How many s, p, d and f electrons does Fm⁶⁹⁺ have?

Fm⁶⁹⁺ (gallium-like fermium) has 31 electrons and a fixed nucleus, with H = Σᵢ(−½∇ᵢ² − 100/rᵢ) + W (continuum, nonrelativistic, atomic units), where W sums 1/rᵢⱼ over 465 pairs. Let n count the electrons with orbital angular momentum l. Bound ⟨n⟩ in an exact ground state, of energy E.

Bounds are rounded outwards (lower ones down, upper ones up). The gap and percentages come from the printed numbers.

The Hartree–Fock determinant [Ar] 3d¹⁰ 4s² 4p ²P° gives E ≤ −26965. So for any number t, a lower bound L on H + tn gives, in the ground state, t⟨n⟩ ≥ L − E ≥ L + 26965. Smearing the 31 electrons to Gaussians of width s lowers their repulsion, and their difference from a screening charge (charges q shaped like exp(−r²/a²)) has a positive Coulomb energy. Dropping that square gives Onsager's inequality W ≥ Σᵢu(rᵢ) − D, with u(r) = maxₛ[Σq erf(r/√(a² + s²))/r − 1/(√(2π)s)] and D = ΣΣqq′/√(π(a² + a′²)). That leaves independent electrons, whose lowest levels we add up. At t = 0, (q, a) = (1.6, 0.014), (6.2, 0.041), (17.5, 0.11), (5.6, 0.22) gives D ≤ 3871.25 (the unrounded sum of self-energies near 72.9, 374, 1111, 56.9 and cross terms near 258, 285, 45.9, 1043, 175, 450). At a few radii, with one term for each Gaussian and the smeared electron's self-energy last, adding the terms as rounded:

r | best s | u(r) | screened charge 100 − ru
0.01 | 0.010 | 94 + 163 + 178 + 29 − 40 = 424 | 95.8
0.02 | 0.013 | 69 + 152 + 176 + 29 − 31 = 395 | 92.1
0.05 | 0.022 | 31.8 + 108.1 + 165.0 + 28.1 − 18.1 = 314.9 | 84.3
0.1 | 0.037 | 16.0 + 61.4 + 136.0 + 26.5 − 10.8 = 229.1 | 77.1
0.2 | 0.071 | 8.0 + 31.0 + 84.8 + 21.8 − 5.6 = 140.0 | 72.0
0.5 | 0.22 | 3.20 + 12.38 + 34.86 + 10.94 − 1.81 = 59.57 | 70.2

Lower bounds on the filled levels of −½∇² − 100/r + u are 1s² −4591.33, 2s² −952.34, 2p⁶ −931.76, 3s² −361.00, 3p⁶ −351.12, 3d¹⁰ −332.83, 4s² −186.54, 4p −181.96, so E ≥ −23389.96 − 3871.25 ≥ −27262. That gap, 297 or 1.1% of the upper bound's size, gets divided by t, so t can't be small, while a large t distorts the atom.

The term tn shifts every level of one l by t, so t > 0 bounds the count from below and t < 0 from above. Each time the screening is refitted and the levels are refilled. An l that the determinant leaves empty is only lowered. The table has the best t of a round series, and, if that gives information, a smaller and a larger one.

l | t | L | count
s | 100 | −26653 | ≥ 3.1
s | 200 | −26092 | ≥ 4.3
s | 500 | −24892 | ≥ 4.1
s | −100 | −28094 | ≤ 11.3
s | −200 | −28994 | ≤ 10.2
s | −500 | −34283 | ≤ 14.7
p | 70 | −26414 | ≥ 7.8
p | 150 | −25454 | ≥ 10.0
p | 300 | −24371 | ≥ 8.6
p | −70 | −28303 | ≤ 19.2
p | −150 | −29503 | ≤ 17.0
p | −300 | −32570 | ≤ 18.7
d | 70 | −26562 | ≥ 5.7
d | 150 | −25762 | ≥ 8.0
d | 300 | −25581 | ≥ 4.6
d | −70 | −28138 | ≤ 16.8
d | −150 | −29178 | ≤ 14.8
d | −300 | −31991 | ≤ 16.8
f | −70 | −27409 | ≤ 6.4
f | −150 | −27649 | ≤ 4.6
f | −300 | −29640 | ≤ 9.0

With the s levels raised by 200, (q, a) = (1.7, 0.015), (5.3, 0.04), (15.7, 0.1), (8.2, 0.23) gives D ≤ 3722.12 and, per electron, the lower bounds 1s² −4400.07, 2p⁶ −938.26, 2s² −758.50, 3p⁶ −355.24, 3d¹⁰ −337.35, 4p⁵ −183.62, so H + tn ≥ −22369.74 − 3722.12 ≥ −26092. Compared with t = 0, the filling has 4 more in 4p, with 2 fewer in 3s and 2 fewer in 4s. Hence the s count is ≥ (−26092 + 26965)/200 ≥ 4.3.

With the p levels raised by 150, (q, a) = (1.7, 0.015), (6.1, 0.042), (17.8, 0.11), (5.3, 0.23) gives D ≤ 3856.29 and, per electron, the lower bounds 1s² −4594.14, 2s² −952.86, 2p⁶ −782.44, 3s² −361.26, 3d¹⁰ −333.00, 3p⁶ −201.39, 4s² −186.69, 4d −174.03, so H + tn ≥ −21596.91 − 3856.29 ≥ −25454. Compared with t = 0, the filling has 1 more in 4d, with 1 fewer in 4p. Hence the p count is ≥ (−25454 + 26965)/150 ≥ 10.0.

With the d levels lowered by 150, (q, a) = (1.6, 0.014), (5.6, 0.041), (15.6, 0.1), (8.1, 0.2) gives D ≤ 3865.48 and, per electron, the lower bounds 1s² −4593.47, 2s² −952.31, 2p⁶ −932.01, 3d¹⁰ −482.73, 3s² −361.13, 3p⁶ −351.26, 4d³ −323.86, so H + tn ≥ −25312.32 − 3865.48 ≥ −29178. Compared with t = 0, the filling has 3 more in 4d, with 2 fewer in 4s and 1 fewer in 4p. Hence the d count is ≤ (−29178 + 26965)/(−150) ≤ 14.8.

Taking the best rows, and that each count lies between 0 and 31:

l | determinant | certified
s | 2 + 2 + 2 + 2 | 4.3 to 10.2
p | 6 + 6 + 1 | 10.0 to 17.0
d | 10 | 8.0 to 14.8
f | 0 | 0.0 to 4.6

The lower bounds account for 22.3 of the 31 electrons, or 72%. The table shows a positive mean count for s, p and d, and leaves that open for f.